One electron on the bare nuclei of CH₂ClFS (SMILES FC(S)Cl)

The 6 nuclei of CH₂ClFS are fixed by this idealized Z-matrix, in bohr and degrees:
F1
C2 F1 2.55
S3 C2 3.4 F1 109
Cl4 C2 3.35 F1 109 S3 −120
H5 C2 2.05 F1 108 S3 120
H6 S3 2.55 C2 95 F1 −60
One nonrelativistic electron in ℝ³ has H = −½Δ − Σ Zᵢ/rᵢ in atomic units. We enclose the deepest levels of this ion, CH₂ClFS⁴⁹⁺.

Bounds are rounded outwards (lower ones down, upper ones up). Percentages come from the printed numbers.

Near a nucleus Z, the other 5 attract by Φ + U₁ + U₂ + …, where the multipole Uₗ has the angular mean square (Mₗrˡ)²/(2l+1), so M₁ is the field. Its 1s level should be near e = −Z²/2 − Φ. Distances are shown rounded, but all sums use them unrounded.
F1: Φ = 6/2.55 + 16/4.87 + 17/4.83 + 1/3.73 + 1/5.10 ≈ 9.626, so e ≈ −50.126. The fields, 0.92 from C2, 0.73 from Cl4, 0.67 from S3, 0.072 from H5 and 1 more, combine to M₁ = 2.11; M₂ = 0.490 and M₃ = 0.142.
S3: Φ = 9/4.87 + 6/3.4 + 17/5.53 + 1/4.54 + 1/2.55 ≈ 7.301, so e ≈ −135.301. The fields, 0.56 from Cl4, 0.52 from C2, 0.38 from F1, 0.15 from H6 and 1 more, combine to M₁ = 1.40; M₂ = 0.241 and M₃ = 0.060.
Cl4: Φ = 9/4.83 + 6/3.35 + 16/5.53 + 1/4.50 + 1/5.56 ≈ 6.953, so e ≈ −151.453. The fields, 0.53 from C2, 0.52 from S3, 0.39 from F1, 0.049 from H5 and 1 more, combine to M₁ = 1.39; M₂ = 0.275 and M₃ = 0.058.

Cutting space into disjoint balls and their exterior, with Neumann conditions, lowers every level. For a nucleus alone in a ball of radius d, the slopes of hydrogen's regular s and p solutions at Zd give floors, in units of Z²: Cl (d = 0.9) has its first two levels above −0.501×289 and −0.126×289; S (d = 0.9) has its first two levels above −0.501×256 and −0.127×256; F (d = 1.1) has its first two levels above −0.501×81 and −0.142×81; C (d = 0.7) has no level under −0.522×36; H (d = 0.5) has no level under −3.056. In Cl4's ball the others attract by at most Σ Z/(distance − 0.9) ≈ 9/3.93 + 6/2.45 + 16/4.63 + 1/3.60 + 1/4.66, which rounds up to 8.7. The exterior's potential is harmonic, so it is lowest on some ball's surface. For each ball, here are that attraction, the floors under its first two levels, and the floor under the potential on its surface.
ball | others | first | second | surface
F1 | 13.6 | −54.2 | −25.2 | −21.8
C2 | 18.3 | −37.1 | – | −26.9
S3 | 9.3 | −137.6 | −41.9 | −27.1
Cl4 | 8.7 | −153.5 | −45.2 | −27.6
H5 (the worst H) | 15.1 | −18.2 | – | −17.1
So at most 3 levels lie under ρ = −45.2, set by Cl4's second level, and the ground energy is at least −153.5, against −1250 for the united atom. The balls tried give no ρ a full hartree above the 1s levels of C, so those aren't enclosed.

With that count, Temple's lower bound lies about σ²/(−45.2 − e) under the energy of a trial function with variance σ². A plain 1s has σ² ≈ M₁²/Z² + 9M₂²/2Z⁴ + 45M₃²/Z⁶. The factor 1 + Σ Uₗ(1/(lZ²) + r/((l+1)Z)), over l ≤ L, cancels those multipoles and gains about 9M₁²/4Z⁴ + 15M₂²/2Z⁶ + 525M₃²/8Z⁸.
F1: σ² ≈ 2.11²/81 + 0.490²/1458 + 0.142²/11810 ≈ 0.055, and with every remainder bounded it is at most 0.056, costing 0.056/4.93 = 0.011. Polarizing gains 0.0015 + 3.4×10⁻⁶ + 3.1×10⁻⁸, and leaves σ² ≤ 0.00026, 2.1×10⁻⁵, 1.8×10⁻⁵ for L = 1, 2, 3.
S3: σ² ≈ 1.40²/256 + 0.241²/14564 + 0.060²/372827 ≈ 0.0077, and with every remainder bounded it is at most 0.0077, costing 0.0077/90.1 = 8.5×10⁻⁵. Polarizing gains 6.7×10⁻⁵ + 2.6×10⁻⁸ + 5.5×10⁻¹¹, and leaves σ² ≤ 4.5×10⁻⁶, 4.3×10⁻⁸, 3.3×10⁻⁸ for L = 1, 2, 3.
Cl4: σ² ≈ 1.39²/289 + 0.275²/18560 + 0.058²/536390 ≈ 0.0067, and with every remainder bounded it is at most 0.0067, costing 0.0067/106 = 6.3×10⁻⁵. Polarizing gains 5.2×10⁻⁵ + 2.3×10⁻⁸ + 3.2×10⁻¹¹, and leaves σ² ≤ 4.5×10⁻⁶, 2.7×10⁻⁸, 2.0×10⁻⁸ for L = 1, 2, 3.

Lehmann's method treats the 3 functions together: if (H−λ)(H−ρ) is negative on the span of m of them, m levels lie between λ and ρ. Terms between sites are bounded by Cauchy–Schwarz. This and Ritz's upper bounds take 0.2 s of interval arithmetic. The table has each level's enclosure without polarization, its widths before rounding as L grows, and the best enclosure.
level | near | L=0 | widths at L=1, 2, 3 | best | width/Φ
1 | Cl4 | [−151.453062, −151.452998] | 4×10⁻⁸, 2×10⁻¹⁰, 2×10⁻¹⁰ | [−151.453049957, −151.453049956] | 1×10⁻⁸%
2 | S3 | [−135.301190, −135.301104] | 5×10⁻⁸, 4×10⁻¹⁰, 3×10⁻¹⁰ | [−135.301171525, −135.301171524] | 1×10⁻⁸%
3 | F1 | [−50.138, −50.125] | 5×10⁻⁵, 4×10⁻⁶, 3×10⁻⁶ | [−50.127456, −50.127452] | 4×10⁻⁵%

To more digits F1's e is in [−50.1259193, −50.1259192], so level 3 lies between 0.00153 and 0.00154 below it. The balls' −153.5 was 1.4% too low.